Temple and Lehmann bounds for a Coulomb, logarithmic and linear potential for bottomonium in the d wave

In the continuum in three dimensions, H = −0.2∇² + V(r), in GeV and GeV⁻¹, for two quarks of mass 5, with V(r) = −0.25/r + 0.2 ln r + 0.1r. Bound the lowest level E with ℓ = 2, using N-term polynomials in r times r³ e^(−1.25r) or in r² times r³ e^(−0.2r²) as reduced radial functions. Errors are relative to the kinetic energy.

Bounds are rounded outwards (lower ones down, upper ones up), and Temple's parameter ρ is rounded down. Errors and the gap come from the printed numbers.

Temple's bound, E ≥ ⟨H⟩ − σ²/(ρ − ⟨H⟩) with σ² = ⟨H²⟩ − ⟨H⟩², follows from (H − E)(H − ρ) ≥ 0. It needs a ρ above ⟨H⟩ and no higher than the rest of this sector's spectrum. Interval arithmetic shows V + 1.2/r² ≥ 1.30713 + 0.027364522/sinh²(0.19r) − 1.12632 sech²(0.19r). That Pöschl–Teller potential, a constant plus 0.2[α²s(s − 1)/sinh²(αr) − α²b(b + 1) sech²(αr)] with α = 0.19, s = 2.51 and b = 12, adds 0.2[−α²(b − s − 2n)²] to that constant for n nodes. It therefore has its second level at 1.30713 + 0.2[−(0.19·7.49)²] ≈ 0.9021, so take ρ = 0.9. For reference, node counting gives 0.66771961 < E < 0.66771962, with a kinetic energy near 0.290. The tables give the N-term Ritz upper bound, that state's variance and Temple bound, and Lehmann's lower bound. Brackets give errors from the middle of the node count's interval.

For u = r³ e^(−1.25r), Hu/u = 1.25/r − 0.3125 + 0.1r + 0.2 ln r. ⟨1/r⟩ = 5/12 ≈ 0.4166667, ⟨r⟩ = 2.8 and ⟨ln r⟩ ≈ 0.9564936, so ⟨H⟩ ≈ 0.679632. The square is 1.5625/r² − 0.78125/r + 0.34765625 − 0.0625r + 0.01r² + 0.04 ln²(r) + 0.5 ln(r)/r − 0.125 ln r + 0.04r ln r, so ⟨H²⟩ ≈ 0.3255208 − 0.3255208 + 0.3476563 − 0.1750000 + 0.0896000 + 0.0427370 + 0.1645473 − 0.1195617 + 0.1231273 ≈ 0.473106 and σ² ≈ 0.011206. Temple subtracts 0.011206/0.22037 ≈ 0.05085.
With u normalized and ru added, the matrices of 1, H and H² are S ≈ [[1, 2.8], [2.8, 8.96]], H ≈ [[0.679632, 1.88664], [1.88664, 6.31964]] and G ≈ [[0.473106, 1.27293], [1.27293, 4.54001]]. From the unrounded entries, Ritz's equation is λ² − 1.646407λ + 0.6568130 ≈ 0. Lehmann's bound, the best Temple bound in the span, is the root below ρ of det(G − ρH − λ(H − ρS)), here λ² − 2.61579λ + 1.29228 ≈ 0.
N | Ritz | its σ² | its Temple bound | Lehmann
1 | 0.6797 (4.1%) | 0.0112 | 0.628 (14%) | 0.628 (14%)
2 | 0.6789 (3.9%) | 0.00861 | 0.639 (9.9%) | 0.6611 (2.3%)
3 | 0.66873 (0.35%) | 0.000632 | 0.6659 (0.63%) | 0.66682 (0.31%)
4 | 0.66803 (0.11%) | 0.000698 | 0.6650 (0.94%) | 0.66684 (0.30%)
6 | 0.667731 (0.0039%) | 0.0000127 | 0.667676 (0.015%) | 0.667686 (0.012%)
8 | 0.6677217 (0.00072%) | 6.35×10⁻⁶ | 0.667694 (0.0088%) | 0.667707 (0.0044%)
At N = 8 (0.3 s), the Ritz state's innermost 1% of probability carries 65% of σ², and its outermost 1% carries 18%. The node count's ρ = 0.91 would take Lehmann's bound to 0.6677169 (0.00094%).

For u = r³ e^(−0.2r²), Hu/u = −0.25/r + 0.56 + 0.1r − 0.032r² + 0.2 ln r. ⟨1/r⟩ = 16√10/(75√π) ≈ 0.38061314, ⟨r⟩ = 1.6√10/√π ≈ 2.8545986, ⟨r²⟩ = 35/4 = 8.75 and ⟨ln r⟩ ≈ 1.0097237, so ⟨H⟩ ≈ 0.6722513. The square is 0.0625/r² − 0.28/r + 0.2636 + 0.128r − 0.02584r² − 0.0064r³ + 0.001024r⁴ + 0.04 ln²(r) − 0.1 ln(r)/r + 0.224 ln r + 0.04r ln r − 0.0128r² ln r, so ⟨H²⟩ ≈ 0.010000 − 0.106572 + 0.263600 + 0.365389 − 0.226100 − 0.182694 + 0.100800 + 0.044085 − 0.034999 + 0.226178 + 0.124027 − 0.129089 ≈ 0.454625 and σ² ≈ 0.002703. Temple subtracts 0.002703/0.2277 ≈ 0.01187.
Adding r²u gives S ≈ [[1, 8.75], [8.75, 98.4375]], H ≈ [[0.672251, 5.90797], [5.90797, 72.2374]] and G ≈ [[0.454625, 4.017], [4.017, 54.5129]]. From the unrounded entries, Ritz's equation is λ² − 1.60104λ + 0.624350 ≈ 0. Lehmann's is λ² − 1.828036λ + 0.7711070 ≈ 0.
N | Ritz | its σ² | its Temple bound | Lehmann
1 | 0.67226 (1.6%) | 0.002703 | 0.6603 (2.6%) | 0.6603 (2.6%)
2 | 0.6722 (1.5%) | 0.00270 | 0.6603 (2.6%) | 0.6604 (2.5%)
3 | 0.66850 (0.27%) | 0.000904 | 0.6645 (1.1%) | 0.6658 (0.66%)
4 | 0.66822 (0.17%) | 0.000673 | 0.6653 (0.83%) | 0.6658 (0.66%)
6 | 0.66785 (0.045%) | 0.000264 | 0.6667 (0.35%) | 0.66689 (0.29%)
8 | 0.667764 (0.015%) | 0.0001306 | 0.66720 (0.18%) | 0.66726 (0.16%)
At N = 8 (0.8 s), the Ritz state's innermost 1% of probability carries 63% of σ², and its outermost 1% carries 6%.

With ρ = 0.9, the tables give at best 0.667707 ≤ E ≤ 0.6677217, a gap of 0.0051%.